Glauber dynamics of the Ising ferromagnet on the checkerboard lattice

Every site of the checkerboard lattice (each site has 4 axial bonds and 2 diagonal bonds) has a spin + or −. A configuration's weight has a factor 5/4 per axial bond with equal spins and 4/3 per diagonal bond with equal spins. At rate 1 each site is redrawn given the rest. Bound the generator's least nonzero decay rate Δ, for all large periodic systems whose sides are multiples of 6 cells.

All bounds and ranges are rounded outwards (lower limits down, upper ones up). The percentage width comes from the printed bounds.

Dobrushin's bound. A one-site difference between two coupled copies heals at rate 1. It spreads to a neighbour no faster than its influence, the total variation by which it changes that neighbour's law. So Δ ≥ 1 − Σ influence. Throughout, outside neighbours are treated as independent, even if shared or adjacent, which only adds cases. A site's law, as one neighbour (the partner) changes, with one row for each value of its odds:
other neighbours | odds +:− without the partner | P(+) if the partner is +, − | influence (decimals rounded up)
axial bond (largest only):
axial +++, diagonal +− | 125:64 | 625/881, 25/41 | 0.0997
axial +++, diagonal −− | 1125:1024 | 5625/9721, 225/481 | 0.1109
axial ++−, diagonal +− | 5:4 | 25/41, 1/2 | 9/82
axial ++−, diagonal −− | 45:64 | 225/481, 9/25 | 0.1078
axial +−−, diagonal ++ | 64:45 | 16/25, 256/481 | 0.1078
axial +−−, diagonal +− | 4:5 | 1/2, 16/41 | 9/82
axial −−−, diagonal ++ | 1024:1125 | 256/481, 4096/9721 | 0.1109
axial −−−, diagonal +− | 64:125 | 16/41, 256/881 | 0.0997
diagonal bond (largest only):
axial ++++, diagonal − | 1875:1024 | 625/881, 5625/9721 | 0.1308
axial +++−, diagonal + | 25:12 | 25/34, 25/41 | 175/1394
axial +++−, diagonal − | 75:64 | 25/41, 225/481 | 0.1420
axial ++−−, diagonal + | 4:3 | 16/25, 1/2 | 7/50
axial ++−−, diagonal − | 3:4 | 1/2, 9/25 | 7/50
axial +−−−, diagonal + | 64:75 | 256/481, 16/41 | 0.1420
axial +−−−, diagonal − | 12:25 | 16/41, 9/34 | 175/1394
axial −−−−, diagonal + | 1024:1875 | 4096/9721, 256/881 | 0.1308
With the largest influences rounded up, 1 − (4·0.1109 + 2·0.142) gives Δ ≥ 0.2724.

Pairs. Minus the generator is a sum H of projectors hₓ = 1 − (conditional average over site x), which commute unless adjacent, so H² ≥ H + Σ{h,h′} over bonds. Also {h,h′} ≥ −c(h + h′), with c the two sites' maximal correlation given the rest. The largest distinct values:
bond | their odds without each other | joint weights | c²
axial | 1125:1024, 1125:1024 | [[1265625,921600], [921600,1048576]] | 0.01229
diagonal | 75:64, 75:64 | [[5625,3600], [3600,4096]] | 0.02016
So the largest c on each bond equals the largest influence, and this gains nothing on Dobrushin.

Clusters. A semidefinite program shares the products in H² among the bonds and the connected sets of k sites, so that each set's Σb{h,h′} + Σah is ≥ 0 for every boundary. Then Δ ≥ 1 − Σa, summed over the sets that contain a site.
k | shapes | boundary cases | Δ ≥ (each a constant) | Δ ≥ (each a depends on the neighbours) | unknowns in the latter | seconds
2 | 2 | 133 | 0.2725 | 0.302 | 44 | 0.08
3 | 4 | 2394 | 0.280 | 0.316 | 274 | 5
Without the positive products of non-neighbours, k = 3 gives 0.314.

Upper bound. Δ ≤ ⟨H²⟩/⟨H⟩ for any test function. Take Σεₓuₓ, with u = 1, −1 on +, − and ε of one sign. With dₓ = hₓuₓ, the ratio is 1 + 2Σ_bonds Re(ε*ε′)⟨dd′⟩/Σ_sites |ε|²⟨d²⟩. Each average lies between its extremes over all boundary conditions of a surrounding patch:
patch | ⟨d²⟩ | ⟨dd′⟩ axial | ⟨dd′⟩ diagonal | Δ ≤
10 sites (0.03 s) | 0.847 to 0.909 | −0.0935 to −0.0828 | −0.121 to −0.107 | 0.401
14 sites (0.05 s) | 0.862 to 0.904 | −0.0927 to −0.0853 | −0.12 to −0.11 | 0.380
20 sites (1 s) | 0.879 to 0.898 | −0.0917 to −0.0882 | −0.119 to −0.113 | 0.356
Per cell, the last is 1 + (−8·0.0882 − 4·0.113)/(2·0.898). So 0.316 ≤ Δ ≤ 0.356, a width of 11% of the upper bound.